45 particles with the screened vortex repulsion K₀(2r) in a periodic 2D cell

45 identical classical particles lie in a periodic cell of area 45, which is a rhombus with cos γ = 1/4. They and their images interact by v(r) = K₀(2r). Enclose e₀, the least value of the energy per particle e.

Bounds, including those on the frustration, are rounded outwards (lower ones down, upper ones up). Gaps come from the printed bounds.

The edges are 6.817, 6.817, and the wave exp(2πik·x) with indices (n₁ n₂) has k² = q/87.142, where q = 2n₁² + 2n₂² − n₁n₂. Take Ewald's split v = s + w with s = ∫ exp(−τr²) exp(−1/τ) dτ/(2τ) over τ > π, and let a hat denote the Fourier transform. Then e = b + ½ Σ s(r) + ½ Σ m ŵ(k). The first sum is over a particle's partners and images, averaged over particles, and the second over k ≠ 0, with m = |Σ exp(2πik·x)|²/2025. The constant is b = [ŵ(0) − w(0)]/2 = 0.355735. Both sums are nonnegative, so e₀ ≥ 0.3557.

A Bravais lattice fits if its reciprocal basis has integer indices with determinant ±45. The best found are:
basis | q | first three r (partners) | ½ Σ s | ½ Σ m ŵ | e, at most
(1 7) (7 4) | 93, 102 | 1.033 (2), 1.082 (2), 1.113 (2) | 0.00701 | 0.00753 | 0.37028
(2 7) (7 2) | 92, 92 | 1.028 (4), 1.198 (2), 1.67 (2) | 0.00752 | 0.00810 | 0.37136
(3 −5) (6 5) | 83, 92 | 0.976 (2), 1.028 (2), 1.363 (2) | 0.008675 | 0.009371 | 0.37379
(1 −6) (7 3) | 80, 95 | 0.958 (2), 1.044 (2), 1.397 (2) | 0.00898 | 0.00972 | 0.37444
None of 304 numerical descents beats the first.

Following Delsarte and Yudin, move a function g(x) = Σ g_k cos(2πk·x)/45 from the first sum to the second. Both stay nonnegative if g lies below s summed over images and g_k ≥ −ŵ(k), and the bound rises by [g₀ − g(0)]/2. Linear programs find g, and Taylor bounds on boxes prove the inequality. Gaps are relative to the 0.0145 between b and the upper bound. Unused waves have g_k = 0, so their ½ Σ m ŵ is dropped, which is listed for the best trial on the same scale. The relaxed (dual) optimum can give an unused wave an impossible m ≤ −0.002, and the first with k² < 5.5 is named.
q up to | waves | lower bound | gap | dropped | violated | seconds
27 | 42 | 0.3567 | 94% | 52% | m(4 1) = −0.55 | 0.1
57 | 94 | 0.36127 | 62% | 52% | m(4 −3) = −0.32 | 0.3
95 | 158 | 0.36245 | 54% | 28% | m(7 −2) = −0.019 | 0.6
192 | 320 | 0.36991 | 2.6% | under 0.1% | m(9 7) = −0.18 | 0.8 (second of two passes)
288 | 476 | 0.37008 | 1.4% | under 0.1% | m(11 −3) = −0.042 | 2.1
437 | 718 | 0.37010 | 1.2% | under 0.1% | m(15 0) = −0.031 | 5.3
So 0.37010 ≤ e₀ ≤ 0.37028.

Some waves of the best certificate, with m averaged over those related by symmetry (uncertified; 0 means zero within the solvers' tolerance):
indices | number | q | k | ŵ | ŵ + g_k | m, relaxed | m, trial
(1 0) | 4 | 2 | 0.151 | 0.867 | 0.876 | 0 | 0
(1 1) | 2 | 3 | 0.186 | 0.765 | 0.774 | 0 | 0
(1 −1) | 2 | 5 | 0.240 | 0.609 | 0.615 | 0 | 0
(5 5) | 2 | 75 | 0.928 | 0.00806 | 0.00205 | 0 | 0
(4 −4) | 2 | 80 | 0.958 | 0.00635 | 0.0011 | 0 | 0
(6 −1) | 4 | 80 | 0.958 | 0.00635 | 0.00099 | 0 | 0
(6 4) | 4 | 80 | 0.958 | 0.00635 | 0.0011 | 0 | 0
(5 −3) | 4 | 83 | 0.976 | 0.00551 | 0.00072 | 0 | 0
(6 −2) | 4 | 92 | 1.027 | 0.00363 | 0 | 0.057 | 0
(6 5) | 4 | 92 | 1.027 | 0.00363 | 0 | 0.044 | 0
(7 2) | 4 | 92 | 1.027 | 0.00363 | 0 | 0.090 | 0
(7 1) | 4 | 93 | 1.033 | 0.00347 | 0 | 0.034 | 0.50
(7 3) | 4 | 95 | 1.044 | 0.00316 | 0 | 0.087 | 0
(7 0) | 4 | 98 | 1.060 | 0.00276 | 0 | 0.28 | 0
(5 −4) | 4 | 102 | 1.082 | 0.00230 | 0 | 0.20 | 0
(7 4) | 4 | 102 | 1.082 | 0.00230 | 0 | 0.28 | 0.50
(7 −1) | 4 | 107 | 1.108 | 0.00184 | 0 | 0.21 | 0
(6 −3) | 4 | 108 | 1.113 | 0.00176 | 0 | 0.088 | 0.50
(6 6) | 2 | 108 | 1.113 | 0.00176 | 0 | 0.25 | 0
(7 5) | 4 | 113 | 1.139 | 0.00141 | 0 | 0.015 | 0
(10 −5) | 4 | 300 | 1.855 | 6.56×10⁻⁷ | 6.4×10⁻⁶ | 0 | 0.50
Over all waves, and from unrounded values, the trial's ½ Σ (ŵ + g_k) m is 4% of the gap, with 4% from (10 −5), and its pairs' s − g is the rest.

The infinite triangular crystal has e = 0.369938. This cell provably frustrates it, by between 0.00016 and 0.00035 per particle.